Order of two Bloch levels at X in a simple cubic lattice with space group Pm3̄n

A particle in the infinite continuum has H = −∇² + V, with

V = 1.5 C₁
C₁ = cos 2x cos y − cos 2x cos z + cyclic

Lengths are in units of a/2π and energies of (2πħ/a)²/2m, for a cube of side a. Reciprocal vectors G = (h, j, l) have integer entries, and |G|² = h² + j² + l².

At Bloch vector k = (1/2, 0, 0), sector A is even under (x, y, z) → (−x, y, z) and (x, −y, z), and odd under (x, y, −z). Sector B is even under (−x, y, z) and (x, y, −z), and odd under (−x, −y, −z). Bound their lowest levels, E_A and E_B, and Δ = E_B − E_A. “+ cyclic” adds the two images, under x → y → z → x, of all the terms before it in its sum.

Bounds are rounded outwards (lower ones down, upper ones up). Percentages, and bounds on Δ for this V, come from the printed numbers.

Term by term V ≥ −(1.5×6) = −9, and subdividing the cell proves V ≥ v = −6.01.

Sector A has symmetrized waves of kinetic energy 1.25, 2.25, 3.25, …, of which 23 are needed.

function | kinetic energy t | mean square
f₁ = cos(x/2) sin z | 1.25 | 1/4
f₂ = cos(x/2) cos y sin z | 2.25 | 1/8
f₃ = cos(3x/2) sin z | 3.25 | 1/4
f₄ = cos(3x/2) cos y sin z | 4.25 | 1/8
f₅ = cos(x/2) cos 2y sin z | 5.25 | 1/8
f₆ = cos(x/2) cos y sin 2z | 5.25 | 1/8
f₇ = cos(3x/2) sin 2z | 6.25 | 1/4
f₈ = cos(5x/2) sin z | 7.25 | 1/4
f₉ = cos(3x/2) cos 2y sin z | 7.25 | 1/8
f₁₀ = cos(3x/2) cos y sin 2z | 7.25 | 1/8
f₁₁ = cos(5x/2) cos y sin z | 8.25 | 1/8
f₁₂ = cos(x/2) cos 2y sin 2z | 8.25 | 1/8
f₁₃ = cos(x/2) sin 3z | 9.25 | 1/4
f₁₄ = cos(5x/2) sin 2z | 10.25 | 1/4
f₁₅ = cos(x/2) cos 3y sin z | 10.25 | 1/8
f₁₆ = cos(x/2) cos y sin 3z | 10.25 | 1/8
f₁₇ = cos(5x/2) cos 2y sin z | 11.25 | 1/8
f₁₈ = cos(5x/2) cos y sin 2z | 11.25 | 1/8
f₁₉ = cos(3x/2) sin 3z | 11.25 | 1/4
f₂₀ = cos(3x/2) cos 3y sin z | 12.25 | 1/8
f₂₁ = cos(3x/2) cos y sin 3z | 12.25 | 1/8
f₂₂ = cos(x/2) cos 3y sin 2z | 13.25 | 1/8
f₂₃ = cos(x/2) cos 2y sin 3z | 13.25 | 1/8

C₁f₁ = −(1/4) f₁ + (1/2) f₂ − (1/4) f₃ + (1/2) f₄ − (1/2) f₅ − (1/4) f₇ − (1/2) f₉ + (1/2) f₁₁ + (1/2) f₁₂ + (1/4) f₁₃ − (1/4) f₁₄ − (1/2) f₁₆ + (1/4) f₁₉
Vf₁ = −0.375 f₁ + 0.75 f₂ − 0.375 f₃ + 0.75 f₄ − 0.75 f₅ − 0.375 f₇ − 0.75 f₉ + 0.75 f₁₁ + 0.75 f₁₂ + 0.375 f₁₃ − 0.375 f₁₄ − 0.75 f₁₆ + 0.375 f₁₉
C₁f₂ = (1/4) f₁ − (1/2) f₂ + (1/4) f₃ − (1/2) f₄ + (1/4) f₅ + (1/4) f₆ + (1/4) f₈ + (1/4) f₉ − (1/4) f₁₀ − (1/4) f₁₃ − (1/4) f₁₅ + (1/4) f₁₆ + (1/4) f₁₇ − (1/4) f₁₈ − (1/4) f₂₀ + (1/4) f₂₁ + (1/4) f₂₂ − (1/4) f₂₃
Vf₂ = 0.375 f₁ − 0.75 f₂ + 0.375 f₃ − 0.75 f₄ + 0.375 f₅ + 0.375 f₆ + 0.375 f₈ + 0.375 f₉ − 0.375 f₁₀ − 0.375 f₁₃ − 0.375 f₁₅ + 0.375 f₁₆ + 0.375 f₁₇ − 0.375 f₁₈ − 0.375 f₂₀ + 0.375 f₂₁ + 0.375 f₂₂ − 0.375 f₂₃

So f₁ has energy θ = 1.25 − 0.375 = 0.875, and squared couplings (after normalization) w₂ = 0.75²/2 = 0.28125, w₃ = 0.375² = 0.140625, w₄ = 0.75²/2 = 0.28125, w₅ = 0.75²/2 = 0.28125, w₇ = 0.375² = 0.140625, w₉ = 0.75²/2 = 0.28125, w₁₁ = 0.75²/2 = 0.28125, w₁₂ = 0.75²/2 = 0.28125, w₁₃ = 0.375² = 0.140625, w₁₄ = 0.375² = 0.140625, w₁₆ = 0.75²/2 = 0.28125 and w₁₉ = 0.375² = 0.140625. Orthogonal to f₁ and f₂, H ≥ t + v ≥ 3.25 − 6.01 = −2.76. So E = −2.95 is a lower bound if the Schur complement of H − E on f₁ and f₂ is nonnegative. Each other function lowers that by at most the product of its couplings over t + v − E, which leaves 1/4 × [[a, b], [b, c]], with
a = 3.825 − 0.140625/0.19 − 0.28125/1.19 − 0.28125/2.19 − 0.140625/3.19 − 0.28125/4.19 − 0.5625/5.19 − 0.140625/6.19 − 0.421875/7.19 − 0.140625/8.19 ≥ 2.401
c = 2.225 − 0.140625/0.19 − 0.28125/1.19 − 0.140625/2.19 − 0.28125/4.19 − 0.140625/6.19 − 0.140625/7.19 − 0.140625/8.19 − 0.140625/9.19 − 0.140625/10.19 ≥ 1.028
|b| = |0.375 + 0.140625/0.19 + 0.28125/1.19 + 0.140625/2.19 + 0.140625/4.19 + 0.140625/6.19 + 0.140625/7.19| ≤ 1.492
As a > 0 and ac ≥ b², E_A ≥ −2.95. From above, f₁ + u f₂ has energy (0.875 + 0.75 u + 0.75 u²)/(1 + 0.5 u²), and u = −0.81 gives E_A ≤ 0.58.

Sector B starts at t = 1.25, 2.25, 3.25, …, of which 23 are needed.

function | t | mean square
g₁ = cos(x/2) sin y | 1.25 | 1/4
g₂ = cos(x/2) sin y cos z | 2.25 | 1/8
g₃ = cos(3x/2) sin y | 3.25 | 1/4
g₄ = cos(3x/2) sin y cos z | 4.25 | 1/8
g₅ = cos(x/2) sin 2y cos z | 5.25 | 1/8
g₆ = cos(x/2) sin y cos 2z | 5.25 | 1/8
g₇ = cos(3x/2) sin 2y | 6.25 | 1/4
g₈ = cos(5x/2) sin y | 7.25 | 1/4
g₉ = cos(3x/2) sin 2y cos z | 7.25 | 1/8
g₁₀ = cos(3x/2) sin y cos 2z | 7.25 | 1/8
g₁₁ = cos(5x/2) sin y cos z | 8.25 | 1/8
g₁₂ = cos(x/2) sin 2y cos 2z | 8.25 | 1/8
g₁₃ = cos(x/2) sin 3y | 9.25 | 1/4
g₁₄ = cos(5x/2) sin 2y | 10.25 | 1/4
g₁₅ = cos(x/2) sin 3y cos z | 10.25 | 1/8
g₁₆ = cos(x/2) sin y cos 3z | 10.25 | 1/8
g₁₇ = cos(5x/2) sin 2y cos z | 11.25 | 1/8
g₁₈ = cos(5x/2) sin y cos 2z | 11.25 | 1/8
g₁₉ = cos(3x/2) sin 3y | 11.25 | 1/4
g₂₀ = cos(3x/2) sin 3y cos z | 12.25 | 1/8
g₂₁ = cos(3x/2) sin y cos 3z | 12.25 | 1/8
g₂₂ = cos(x/2) sin 3y cos 2z | 13.25 | 1/8
g₂₃ = cos(x/2) sin 2y cos 3z | 13.25 | 1/8

C₁g₁ = (1/4) g₁ − (1/2) g₂ + (1/4) g₃ − (1/2) g₄ + (1/2) g₆ + (1/4) g₇ + (1/2) g₁₀ − (1/2) g₁₁ − (1/2) g₁₂ − (1/4) g₁₃ + (1/4) g₁₄ + (1/2) g₁₅ − (1/4) g₁₉
Vg₁ = 0.375 g₁ − 0.75 g₂ + 0.375 g₃ − 0.75 g₄ + 0.75 g₆ + 0.375 g₇ + 0.75 g₁₀ − 0.75 g₁₁ − 0.75 g₁₂ − 0.375 g₁₃ + 0.375 g₁₄ + 0.75 g₁₅ − 0.375 g₁₉
C₁g₂ = −(1/4) g₁ + (1/2) g₂ − (1/4) g₃ + (1/2) g₄ − (1/4) g₅ − (1/4) g₆ − (1/4) g₈ + (1/4) g₉ − (1/4) g₁₀ + (1/4) g₁₃ − (1/4) g₁₅ + (1/4) g₁₆ + (1/4) g₁₇ − (1/4) g₁₈ − (1/4) g₂₀ + (1/4) g₂₁ + (1/4) g₂₂ − (1/4) g₂₃
Vg₂ = −0.375 g₁ + 0.75 g₂ − 0.375 g₃ + 0.75 g₄ − 0.375 g₅ − 0.375 g₆ − 0.375 g₈ + 0.375 g₉ − 0.375 g₁₀ + 0.375 g₁₃ − 0.375 g₁₅ + 0.375 g₁₆ + 0.375 g₁₇ − 0.375 g₁₈ − 0.375 g₂₀ + 0.375 g₂₁ + 0.375 g₂₂ − 0.375 g₂₃

Here θ = 1.25 + 0.375 = 1.625, and w₂ = 0.75²/2 = 0.28125, w₃ = 0.375² = 0.140625, w₄ = 0.75²/2 = 0.28125, w₆ = 0.75²/2 = 0.28125, w₇ = 0.375² = 0.140625, w₁₀ = 0.75²/2 = 0.28125, w₁₁ = 0.75²/2 = 0.28125, w₁₂ = 0.75²/2 = 0.28125, w₁₃ = 0.375² = 0.140625, w₁₄ = 0.375² = 0.140625, w₁₅ = 0.75²/2 = 0.28125 and w₁₉ = 0.375² = 0.140625. Keeping g₁ and g₂, with E = −2.86 below 3.25 − 6.01:
a = 4.485 − 0.140625/0.1 − 0.28125/1.1 − 0.28125/2.1 − 0.140625/3.1 − 0.28125/4.1 − 0.5625/5.1 − 0.140625/6.1 − 0.421875/7.1 − 0.140625/8.1 ≥ 2.365
c = 2.93 − 0.140625/0.1 − 0.28125/1.1 − 0.140625/2.1 − 0.28125/4.1 − 0.140625/6.1 − 0.140625/7.1 − 0.140625/8.1 − 0.140625/9.1 − 0.140625/10.1 ≥ 1.042
|b| = |−0.375 + 0.140625/0.1 + 0.28125/1.1 + 0.140625/2.1 + 0.140625/4.1 + 0.140625/6.1 + 0.140625/7.1| ≤ 1.432
As a > 0 and ac ≥ b², E_B ≥ −2.86. From above, g₁ + u g₂ has energy (1.625 − 0.75 u + 1.5 u²)/(1 + 0.5 u²), and u = 0.48 gives E_B ≤ 1.45.

So far −3.44 ≤ Δ ≤ 4.4, which leaves the order open. Now let P project on a sector's n functions of least kinetic energy, listed above or not. Ritz's upper bound ignores the rest. Schur's lower bound keeps the couplings to them, but lowers V to −6.01 among them. Aronszajn's lowers W = V + 6.01 ≥ 0 to WP(PWP)⁻¹PW, and also bounds the second level, which Temple's inequality needs.

sector | n | Ritz (upper) | Schur | Aronszajn | Temple | (upper − best lower)/splitting | time
A | 1 | 0.88 | −3.83 | −3.78 | no bound | 313% | 5 ms
A | 3 | 0.45 | −2.33 | −1.99 | no bound | 164% | 5 ms
A | 7 | 0.08 | −0.90 | −0.72 | −23.64 | 54% | 5 ms
A | 18 | −0.22 | −0.41 | −0.39 | −1.00 | 11% | 7 ms
A | 41 | −0.3229 | −0.3319 | −0.3314 | −0.4030 | 0.57% | 10 ms
A | 93 | −0.32951 | −0.32969 | −0.32969 | −0.33228 | 0.012% | 26 ms
A | 205 | −0.32966242 | −0.32966295 | −0.32966294 | −0.32967735 | 3.5×10⁻⁵% | 0.1 s
B | 1 | 1.63 | −3.82 | −3.77 | no bound | 363% | 5 ms
B | 3 | 1.43 | −2.02 | −1.83 | no bound | 219% | 6 ms
B | 7 | 1.38 | 0.01 | 0.11 | no bound | 85% | 5 ms
B | 18 | 1.190 | 1.122 | 1.128 | 0.801 | 4.2% | 9 ms
B | 41 | 1.1624 | 1.1560 | 1.1564 | 1.0812 | 0.40% | 13 ms
B | 93 | 1.157868 | 1.157796 | 1.157798 | 1.156007 | 0.0047% | 29 ms
B | 205 | 1.15780835 | 1.15780820 | 1.15780820 | 1.15780154 | 1.0×10⁻⁵% | 0.1 s

Hence 1.48747062 ≤ Δ ≤ 1.48747129, and A is lower. Among all the levels at this k (uncertified), E_A is shared by bands 5 and 6 and E_B is shared by bands 9 and 10.

First-order perturbation theory gives Δ = 0.75. Second order gives 0.875 − 0.28125/1 − 0.140625/2 − 0.28125/3 − 0.28125/4 − 0.140625/5 − 0.28125/6 − 0.5625/7 − 0.140625/8 − 0.421875/9 − 0.140625/10 ≈ 0.126 for A, which is provably too high, by about 31% of |Δ|. For B it gives 1.625 − 0.28125/1 − 0.140625/2 − 0.28125/3 − 0.28125/4 − 0.140625/5 − 0.28125/6 − 0.5625/7 − 0.140625/8 − 0.421875/9 − 0.140625/10 ≈ 0.876, which is provably too low, by about 19% of |Δ|.

With λV in place of V, second order predicts Δ ≈ 0.75 λ.

λ | predicted | certified Δ
−1 | −0.750 | [−1.49, −1.48]
0.25 | 0.188 | [0.205, 0.206]
0.5 | 0.375 | [0.510, 0.511]
1 | 0.750 | [1.48, 1.49]
2 | 1.50 | [3.80, 3.81]
4 | 3.00 | [6.85, 6.86]